The hyperfine ground state of a manganese ion with 35 nuclei

A spin 3/2, S₁, has H = Σ A S₁·I (model values, MHz) with 1 × ⁵⁵Mn (I = 5/2, A = 40), 12 × ³⁵Cl (I = 3/2, A = 20), 4 × ¹H (I = 1/2, A = 15), 4 × ¹⁹F (I = 1/2, A = 8), 2 × ¹⁴N (I = 1, A = 6) and 12 × ¹⁴N (I = 1, A = 2). Bound the lowest energy E₀.

Bounds are rounded outwards (lower ones down, upper ones up), term by term in the sums for δ. Errors come from the printed bounds.

E₀ is at least the sum of the minima of H's parts, and for spins a ≤ b a dot product lies between −a(b+1) and ab. Nucleus by nucleus, E₀ ≥ −40×(3/2)×(5/2 + 1) − 12×20×(3/2)×(3/2 + 1) − 4×15×(1/2)×(3/2 + 1) − 4×8×(1/2)×(3/2 + 1) − 2×6×1×(3/2 + 1) − 12×2×1×(3/2 + 1) = −1315.

Call the groups' total spins S₂ to S₇. A star of bonds has no sign problem, so by Perron–Frobenius the ground state has each at its largest size, K = 5/2 for S₂, 12×3/2 = 18 for S₃, 4×1/2 = 2 for S₄, 4×1/2 = 2 for S₅, 2×1 = 2 for S₆ and 12×1 = 12 for S₇. Lieb–Mattis gives its total spin, S = |5/2 + 18 + 2 + 2 + 2 + 12 − 3/2| = 37. The collinear state gives E₀ ≤ −(3/2)×(40×5/2 + 20×18 + 15×2 + 8×2 + 6×2 + 2×12) = −813, and group by group E₀ ≥ −40×(3/2)×(5/2 + 1) − 20×(3/2)×(18 + 1) − 15×(3/2)×(2 + 1) − 8×(3/2)×(2 + 1) − 6×(3/2)×(2 + 1) − 2×(3/2)×(12 + 1) = −949.5.

Slice the couplings into nested layers, each with one coupling to a sum of spins S(…):
  20 S₁·S₂ ≥ −20×(3/2)×(5/2 + 1) = −105
  5 S₁·S(2,3) ≥ −5×(3/2)×(41/2 + 1) = −161.25
  7 S₁·S(2,3,4) ≥ −7×(3/2)×(45/2 + 1) = −246.75
  2 S₁·S(2,3,4,5) ≥ −2×(3/2)×(49/2 + 1) = −76.5
  4 S₁·S(2…6) ≥ −4×(3/2)×(53/2 + 1) = −165
  2 S₁·S(2…7) ≥ −2×(3/2)×(77/2 + 1) = −118.5
So E₀ ≥ −873.

Split S₁ into 3 spins 1/2, and minimize each alone. For spin 1/2 and A > 0 the ground state has every group up and the central spin down, mixed with single flip-flops. Its energy is −ΣAK/2 − δ, where the secular equation reads δ = Σ A²K/(2ΣAK + 2δ − A). Here 2ΣAK = 1084 and A²K = 40²×5/2 = 4000, 20²×18 = 7200, 15²×2 = 450, 8²×2 = 128, 6²×2 = 72, 2²×12 = 48. The right side falls with δ, so upper and lower bounds alternate, starting from half the largest A:
  δ ≤ 20 gives δ ≥ 4000/1084 + 7200/1104 + 450/1109 + 128/1116 + 72/1118 + 48/1122 ≥ 3.69 + 6.52 + 0.4 + 0.11 + 0.06 + 0.04 = 10.82
  δ ≥ 10.82 gives δ ≤ 4000/1065.64 + 7200/1085.64 + 450/1090.64 + 128/1097.64 + 72/1099.64 + 48/1103.64 ≤ 3.76 + 6.64 + 0.42 + 0.12 + 0.07 + 0.05 = 11.06
  δ ≤ 11.06 gives δ ≥ 4000/1066.12 + 7200/1086.12 + 450/1091.12 + 128/1098.12 + 72/1100.12 + 48/1104.12 ≥ 3.751 + 6.629 + 0.412 + 0.116 + 0.065 + 0.043 = 11.016
  δ ≥ 11.016 gives δ ≤ 4000/1066.032 + 7200/1086.032 + 450/1091.032 + 128/1098.032 + 72/1100.032 + 48/1104.032 ≤ 3.753 + 6.63 + 0.413 + 0.117 + 0.066 + 0.044 = 11.023
So E₀ ≥ −3×(1084/4 + 11.023) = −846.069.

From above, couple spins of sizes a and b to c (a ⊗ b → c), step by step. In a coupled state Sᵢ acts as gᵢS(X) (projection theorem), with g = 1 at first. Joining X to Y adds the energy G times the product S(X)·S(Y), where G = Σ A gᵢgⱼ over the bonds between them:
  Align S(2,3,4) to 45/2: g = 4/45 for spin 2, 1/9 for spin 5/2 and 4/5 for spin 18.
  Align S(5,6,7) to 16: g = 1/8 for spin 2 and 3/4 for spin 12.
  S₁ with S(2,3,4), 3/2 ⊗ 45/2 → 21: product (462 − 3.75 − 528.75)/2 = −35.25, G = 40×(1/9) + 20×(4/5) + 15×(4/45) = 196/9, energy −2303/3; g scales by (3.75 − 35.25)/462 = −3/44 and 47/44.
  S(1,2,3,4) with S(5,6,7), 21 ⊗ 16 → 37: product (1406 − 462 − 272)/2 = 336, G = 8×(−3/44)×(1/8) + 6×(−3/44)×(1/8) + 2×(−3/44)×(3/4) = −39/176, energy −819/11.
So E₀ ≤ −2303/3 − 819/11 = −27790/33, with S = 37.

Diagonalizing 84 states certifies −845.79 ≤ E₀ ≤ −845.78 MHz. Measured from the upper end, and relative to the 32.78 that it gains below the collinear state, the errors are 1431% for nuclei, 316% for groups, 83% for layers, 0.88% for δ and 11% for the coupled state. At total Sᶻ = 37, ⟨Sᶻ⟩ ≈ −1.439 for S₁, 2.480 for S₂, 17.962 for S₃, 1.998 for S₄, 1.999 for S₅, 2.000 for S₆ and 12.000 for S₇.